A particle in a hexomino

A · B ·
C D E F

A to F are unit squares. Bound the lowest eigenvalue λ of the continuum −∇² in the lettered region, with ψ = 0 on its walls. Is the five-point finite-difference eigenvalue a bound here?

Bounds are rounded outwards (lower ones down, upper ones up). Gaps and percentages come from the printed bounds.

Enlarging the region lowers λ, so the enclosing 4×2 box gives λ ≥ π²(1/16 + 1/4) ≥ 3.084. Rounding it into a disc of the same area 6 also lowers it (Faber–Krahn), so λ ≥ 2.4048²π/6 ≥ 3.028. Along a wall-to-wall chord of length ℓ, the kinetic energy is at least π²/ℓ² per unit probability. Summed over the axis-parallel chords through a point, 1/ℓ² is 1/16 + 1/4 = 5/16 in C and E; 1/16 + 1 = 17/16 in D and F; 1/4 + 1 = 5/4 in A and B. So λ ≥ 5π²/16 ≥ 3.084.

The inscribed 4×1 rectangle CDEF gives λ ≤ 17π²/16 ≤ 10.49. A better trial state mixes the normalized ground states of three rectangles, each extended by zero: u₁ on CDEF (4×1, level 10.49), u₂ on AC (1×2, level 12.34) and u₃ on BE (1×2, level 12.34). Where they overlap, (∫uᵢuⱼ, ∫∇uᵢ·∇uⱼ) is (0.144, 0.445) for u₁u₂; (0.347, 1.08) for u₁u₃. These are rounded to the safe side, and ψ = 10u₁ + 3u₂ + 6u₃ has ∫ψ² ≥ 195.28 and ∫|∇ψ|² ≤ 1760.6, so λ ≤ 9.016.

Hersch's method gives each shared edge its own number p, and adds p∫ψ² over that edge to the energy on one side and −p∫ψ² on the other, which changes nothing in total. Each square then separates into intervals with these Robin coefficients at their ends (∞ at walls), and λ is at least the lowest square's level. The table gives each interval's two coefficients and its ground state, with rounded constants and coordinates measured within the square, and adds up the exact levels, each rounded down.

square | x ends: ground state | y ends: ground state | level ≥
A | (∞, ∞): sin(πx) | (−1.7, ∞): sinh(1.55(1−y)) | 9.86 − 2.42 = 7.44
B | (∞, ∞): sin(πx) | (−1.7, ∞): sinh(1.55(1−y)) | 9.86 − 2.42 = 7.44
C | (∞, 0): sin(πx/2) | (∞, 1.7): sin(2.22y) | 2.46 + 4.94 = 7.40
D | (0, −1.4): cosh(1.54x) | (∞, ∞): sin(πy) | −2.36 + 9.86 = 7.50
E | (1.4, 1.7): cos(1.56x − 0.73) | (∞, 1.7): sin(2.22y) | 2.43 + 4.94 = 7.37
F | (−1.7, ∞): sinh(1.55(1−x)) | (∞, ∞): sin(πy) | −2.42 + 9.86 = 7.44

Hence λ ≥ 7.37, set by E. Subdividing tightens this. Each row below uses the optimal p on its grid for the lower bound, and Rayleigh–Ritz with piecewise biquadratic functions for the upper one. Graded parts grow as 1:3:5:… from both ends.

parts per side | numbers p | functions | lower | upper | gap/upper | time
1 | 5 | 11 | 7.41 | 8.31 | 11% | 8 ms
2 equal | 34 | 69 | 7.52 | 8.18 | 8.1% | 10 ms
4 equal | 164 | 329 | 7.78 | 8.10 | 4.0% | 30 ms
8 equal | 712 | 1425 | 7.93 | 8.08 | 1.9% | 70 ms
8 graded | 712 | 1425 | 7.996 | 8.063 | 0.83% | 60 ms
16 graded | 2960 | 5921 | 8.040 | 8.061 | 0.26% | 0.3 s

The certificate's 7.37 closes 86% of the gap between the chords' 3.084 and the upper bound 8.061.

On a box, the five-point Laplacian always underestimates λ. On this region it gives, in floating point:

spacing | inner points | eigenvalue | verdict
1/2 | 11 | 7.788 | too low
1/3 | 34 | 8.132 | too high
1/4 | 69 | 8.186 | too high
1/6 | 175 | 8.179 | too high
1/8 | 329 | 8.157 | too high
1/12 | 781 | 8.127 | too high
1/16 | 1425 | 8.109 | too high
1/24 | 3289 | 8.091 | too high

It errs on both sides, so it is no bound of either kind.